Sobolev-type inequalities for a quartic-plus-sextic potential in three dimensions

(a) A particle in three dimensions has H = −∇² + V with V = r⁶/4 + 4r⁴ (ħ²/2m = 1). E₀ is its lowest energy with angular momentum ℓ = 1. Bound E₀ from below by integrals over the classically allowed region.
(b) As in (a), with V = r⁶/2 + 4r⁴.

Bounds are rounded outwards (lower ones down, upper ones up), and integrals are rounded up. Gaps and percentages come from the rounded numbers as printed.

(a) Writing ψ = rYf(r), with Y a spherical harmonic, makes f a radial function in 5 dimensions, with ∇²f = f″ + 4f′/r and weight r⁴.

On the line, a well −v binds with energy at most κ², where κ^(2p − 1) = Cₚ∫vᵖ, C₁ = 1/2, C₂ = 3/16 and C₃ = 5/36 (Keller's sharp form of Sobolev's inequality). In the variable ln r, H ≥ μ says that the well r²(μ − V) binds with κ ≤ 3/2. V increases, so for μ = V(R) it is enough that Cₚ∫r^(2p − 1)(μ − V)ᵖ dr over (0, R) is at most (3/2)^(2p − 1).

With r = Rs, μ − V = a(1 − s⁶) + b(1 − s⁴), where a = R⁶/4 and b = 4R⁴. Let Iₚ = ∫r^(2p − 1)(μ − V)ᵖ over (0, R).

I₁ = R²(3a/8 + b/3) = 3R⁸/32 + 4R⁶/3. At R = 1.12, with each term rounded up, that is at most 0.233 + 2.632 = 2.865, within the allowed 3, so E₀ ≥ (1/4)·1.12⁶ + 4·1.12⁴ > 6.78.

I₂ = R⁴(9a²/80 + 27ab/140 + b²/12) = 9R¹⁶/1280 + 27R¹⁴/140 + 4R¹²/3. At R = 1.22, with each term rounded up, that is at most 0.17 + 3.13 + 14.5 = 17.8, within the allowed 18, so E₀ ≥ (1/4)·1.22⁶ + 4·1.22⁴ > 9.68.

I₃ = R⁶(a³/24 + 139a²b/1320 + 5ab²/56 + 8b³/315) = R²⁴/1536 + 139R²²/5280 + 5R²⁰/14 + 512R¹⁸/315. At R = 1.19, with each term rounded up, that is at most 0.05 + 1.21 + 11.59 + 37.23 = 50.08, within the allowed 2187/40, so E₀ ≥ (1/4)·1.19⁶ + 4·1.19⁴ > 8.73.

Upper bound. The mean energy of any trial state is at least E₀. The state f = e^(−ar²/2) has ⟨rⁿ⁺²⟩/⟨rⁿ⟩ = (n + 5)/(2a), and kinetic energy 5a/2. So ⟨H⟩ = 5a/2 + 315/(32a³) + 35/a², which has a minimum near a = 3.17, and a = 3 gives E₀ ≤ 15/2 + 35/96 + 35/9 = 3385/288 < 11.76.

A more flexible state does better. Take f = (1 + 2r²)φ with φ = e^(−9r²/4), so that f′/φ = −9r³ − r/2. Averaging over the normalized φ², ⟨rⁿ⁺²⟩/⟨rⁿ⟩ = (n + 5)/9, so ⟨r²⟩ = 5/9, ⟨r⁴⟩ = 35/81, ⟨r⁶⟩ = 35/81, ⟨r⁸⟩ = 385/729 and ⟨r¹⁰⟩ = 5005/6561. Then
  norm = ⟨4r⁴ + 4r² + 1⟩ = 140/81 + 20/9 + 1 = 401/81
  kinetic = ⟨81r⁶ + 9r⁴ + r²/4⟩ = 35 + 35/9 + 5/36 = 1405/36
  potential = ⟨r¹⁰ + 17r⁸ + 65r⁶/4 + 4r⁴⟩ = 5005/6561 + 6545/729 + 2275/324 + 140/81 = 485275/26244
and E₀ ≤ (1405/36 + 485275/26244)/(401/81) < 11.62.

So 9.68 ≤ E₀ ≤ 11.62, a gap of 17% of the height above the bottom of the well. Numerically (uncertified) E₀ ≈ 11.589. On the same scale the lower bounds 6.78, 9.68 and 8.73 miss it by 41%, 16% and 25%, and the upper bounds 11.76 and 11.62 by 1.5% and 0.27%.

(b) With r = Rs, μ − V = a(1 − s⁶) + b(1 − s⁴), where a = R⁶/2 and b = 4R⁴.

I₁ = R²(3a/8 + b/3) = 3R⁸/16 + 4R⁶/3. At R = 1.1, with each term rounded up, that is at most 0.402 + 2.363 = 2.765, within the allowed 3, so E₀ ≥ (1/2)·1.1⁶ + 4·1.1⁴ > 6.742.

I₂ = R⁴(9a²/80 + 27ab/140 + b²/12) = 9R¹⁶/320 + 27R¹⁴/70 + 4R¹²/3. At R = 1.2, with each term rounded up, that is at most 0.52 + 4.96 + 11.89 = 17.37, within the allowed 18, so E₀ ≥ (1/2)·1.2⁶ + 4·1.2⁴ > 9.787.

I₃ = R⁶(a³/24 + 139a²b/1320 + 5ab²/56 + 8b³/315) = R²⁴/192 + 139R²²/1320 + 5R²⁰/7 + 512R¹⁸/315. At R = 1.17, with each term rounded up, that is at most 0.23 + 3.34 + 16.51 + 27.44 = 47.52, within the allowed 2187/40, so E₀ ≥ (1/2)·1.17⁶ + 4·1.17⁴ > 8.778.

Upper bound. The state f = e^(−ar²/2) has ⟨rⁿ⁺²⟩/⟨rⁿ⟩ = (n + 5)/(2a), and kinetic energy 5a/2. So ⟨H⟩ = 5a/2 + 315/(16a³) + 35/a², which has a minimum near a = 3.28, and a = 7/2 gives E₀ ≤ 35/4 + 45/98 + 20/7 = 2365/196 < 12.067.

A more flexible state does better. Take f = (1 + 3r²/2)φ with φ = e^(−9r²/4), so that f′/φ = −27r³/4 − 3r/2. Averaging over the normalized φ², ⟨rⁿ⁺²⟩/⟨rⁿ⟩ = (n + 5)/9, so ⟨r²⟩ = 5/9, ⟨r⁴⟩ = 35/81, ⟨r⁶⟩ = 35/81, ⟨r⁸⟩ = 385/729 and ⟨r¹⁰⟩ = 5005/6561. Then
  norm = ⟨9r⁴/4 + 3r² + 1⟩ = 35/36 + 5/3 + 1 = 131/36
  kinetic = ⟨729r⁶/16 + 81r⁴/4 + 9r²/4⟩ = 315/16 + 35/4 + 5/4 = 475/16
  potential = ⟨9r¹⁰/8 + 21r⁸/2 + 25r⁶/2 + 4r⁴⟩ = 5005/5832 + 2695/486 + 875/162 + 140/81 = 78925/5832
and E₀ ≤ (475/16 + 78925/5832)/(131/36) < 11.878.

So 9.787 ≤ E₀ ≤ 11.878, a gap of 18% of the height above the bottom of the well. Numerically (uncertified) E₀ ≈ 11.8613. On the same scale the lower bounds 6.742, 9.787 and 8.778 miss it by 43%, 17% and 26%, and the upper bounds 12.067 and 11.878 by 1.7% and 0.14%.